50 spins with all-to-all anisotropic exchange: bounds from sums of squares

50 spins ½ in a fully symmetric state have ferromagnetic couplings along x and antiferromagnetic ones along y, in a field (10, 0, 120). On the 51 states of S = 25, with [S_x, S_y] = iS_z,
H = −S_x² + S_y² − 10 S_x − 120 S_z.
Bound the lowest eigenvalue E.

Bounds are rounded outwards (lower ones down, upper ones up). Gaps and percentages come from the printed numbers, unless stated otherwise.

A coherent state along the unit vector n has ⟨S_x²⟩ = 612.5 n_x² + 12.5, so ⟨H⟩ = −612.5 n_x² + 612.5 n_y² − 250 n_x − 3000 n_z. At n = (0.14, 0, √0.9804), E ≤ −3017.45. At the unrounded minimum the curvatures of ⟨H⟩/S are 73.110 and 170.17, so harmonic fluctuations would lower its −3017.461 by (√170.17 − √73.110)²/4, to −3022.511 (uncertified). With m the projection on the unrounded best n, the states m = 24 and 23 lie 122 and 243 above m = 25, and |⟨25|H|23⟩| ≈ 34.7. Mixing m ≥ 23 gives E ≤ −3022.305, m ≥ 21 gives E ≤ −3022.580 and m ≥ 17 gives E ≤ −3022.593.

Berezin–Lieb. H is an integral over coherent-state projectors, which resolve the identity, of a function found by S_x → 26 n_x and S_x² → 26·26.5 n_x² − 13. So E is at least that function's minimum on the sphere. The function is −689 n_x² + 689 n_y² − 260 n_x − 3120 n_z. Adding 1584.7 (n² − 1) and completing squares, E ≥ −1584.7 − 130²/895.7 − 1560²/1584.7 ≥ −3139.26.

Real squares. Adding 2.38 times the Casimir S_x² + S_y² + S_z² = 650 gives H + 1547 = 1.38 S_x² + 3.38 S_y² + 2.38 S_z² − 10 S_x − 120 S_z. Completing each square, E ≥ −1547 − 5²/1.38 − 60²/2.38 ≥ −3077.73. Equality would need the sharp values S_x ≈ 3.62, S_y = 0 and S_z ≈ 25.2, against ΔS_x ΔS_y ≥ |⟨S_z⟩|/2 ≈ 12.6.

Complex squares are positive too, and bring in the commutators:
A = 1.385 S_x + 2.13 iS_y − 4.745, A†A = 1.918225 S_x² + 4.5369 S_y² − 13.14365 S_x − 2.95005 S_z + 22.515025,
B = 2.385 S_z − 0.51 iS_y − 58.935, B†B = 0.2601 S_y² + 5.688225 S_z² − 1.21635 S_x − 281.11995 S_z + 3473.334225.
With 2.385 times the Casimir,
H + 1550.25 = 1.385 S_x² + 3.385 S_y² + 2.385 S_z² − 10 S_x − 120 S_z = A†A/1.385 + B†B/2.385 + r S_y² − 4.745²/1.385 − 58.935²/2.385,
where r = 3.385 − 2.13²/1.385 − 0.51²/2.385 ≈ 0.00020 > 0. So E ≥ −1550.25 − 4.745²/1.385 − 58.935²/2.385 ≥ −3022.84.

Diagonalization gives E ≤ −3022.59388, which is about 5.13 below the best coherent state's −3017.461. Gaps are shares of that 5.13. The ground state's unrounded moments give ⟨A†A/1.385⟩ ≈ 0.018, ⟨B†B/2.385⟩ ≈ 0.22 and ⟨r S_y²⟩ ≈ 0.0017. The harmonic estimate is too high by 1.6%. The best sums of squares of polynomials of degree d in the spin give these bounds, beside the (uncertified) moments of their dual solutions. Each row has its own certificate, which isn't printed, so d = 1 can beat the rounded squares above.
d | operators | E ≥ | gap | ⟨S_x²⟩ | ⟨S_y²⟩ | ⟨S_z²⟩ | ⟨S_x⟩ | ⟨S_z⟩ | time
1 | 4 | −3022.82927 | 4.6% | 30.76 | 8.03 | 611.21 | 3.43 | 24.72 | 20 ms
2 | 9 | −3022.59389 | 0.00019% | 30.39 | 8.20 | 611.41 | 3.43 | 24.72 | 60 ms
exact | – | −3022.59389 | – | 30.39 | 8.20 | 611.41 | 3.43 | 24.72 | –

For other spins, with the linear terms multiplied by S/25, the energy, that scale and each method's gap are below. The row S = 25 uses the figures above, and the others unrounded ones.
S | E ≤ | scale | Berezin–Lieb | real squares | d = 1 | d = 2
6 | −174.90 | 1.14 | 2474% | 1135% | 20% | ≤0.01%
25/2 | −756.80 | 2.50 | 2334% | 1093% | 9.3% | ≤0.01%
25 | −3022.59 | 5.13 | 2274% | 1075% | 4.6% | 0.00019%
50 | −12080.72 | 10.4 | 2242% | 1065% | 2.3% | ≤0.01%
100 | −48303.21 | 20.9 | 2227% | 1061% | 1.1% | ≤0.01%